Eleven electrons with spin and two valleys in a two-dimensional parabolic dot

N = 11 electrons with spin and two valleys have H = Σ½(pᵢ² + rᵢ²) + ΣV(rᵢⱼ) on ℝ², in oscillator units, with V = 1/r for each of 55 pair distances r. E is the ground-state energy.

Bounds are rounded outwards (lower ones down, upper ones up), and the constants in the Onsager bound in the safe direction. Gaps come from the printed numbers.

Filling shells gives 4 × 1 + 7 × 2 = 18 for V = 0, of which 17 is internal. Keeping fractions x of the internal kinetic energy and y of the trap leaves 17√(xy).

Tangent: convexity in r² gives 1/r ≥ 3/(2 × 2.5) − r²/(2 × 2.5³). Over 55 pairs that uses 11 × 1/2.5³ = 0.70400 of the trap, so E ≥ 1 + 17√0.29600 + 82.5/2.5, at least 43.24.

Pairs: give them 0.9 of the kinetic energy and 0.98 of the trap, as 1.8p²/11 + 0.98r²/22 + 1/r each. Its levels are certified to be at least 0.8156 if even and 0.8508 if odd, and the Young diagram [4²,3] allows the most even pairs, (55 + 5)/2 = 30. So E ≥ 1 + 17√(0.1 × 0.02) + 30 × 0.8156 + 25 × 0.8508 ≥ 47.49. Giving them everything, as Hall and Post do, yields 47.60, which is better.

Onsager: centre a countercharge 11 on the centre of mass, ρ = 0, with surface density ∝ √(3.35² − ρ²). In the plane its potential is at least 8.25π(1 − ρ²/22.445)/3.35, and its self-energy is 36.3π/3.35. Spreading each electron on a sphere of radius 3.35/√33 costs at most √33/3.35. As field energy is positive, ΣV + 0.68940 × ½Σρᵢ² ≥ 1 × (51.062 − 18.863) up to rounding, so E ≥ 1 + 17√0.31060 + 32.199, at least 42.67.

From above, average the C(8, 7) determinants of least quanta at internal frequency Ω. By relative quanta q, with 1/r in units of √(πΩ/2):
q | pairs | ⟨1/r⟩ | product
0 | 93/4 | 1 | 23.250
1 | 25 | 1/2 | 12.500
2 | 27/4 | 1/2 | 3.375
The sum is 39.125, so the energy is 1 + 8.5(Ω + 1/Ω) + 49.036√Ω, and Ω = 0.43 gives E ≤ 56.58.

Relative to the shift 56.58 − 18, the gaps are 35% for the tangent, 23% for pairs and 36% for Onsager, so 47.60 ≤ E ≤ 56.58.

For other N:
N | free | tangent point | tangent bound | radius | Onsager | Ω | upper
5 | 6 | 2 | 11.56 | 2.85 | 10.11 | 0.49 | 15.01
10 | 16 | 2.45 | 37.03 | 3.25 | 36.04 | 0.44 | 48.30
12 | 20 | 2.55 | 49.81 | 3.4 | 49.76 | 0.42 | 65.38
22 | 50 | 3.1 | 137.83 | 4.05 | 148.78 | 0.39 | 181.96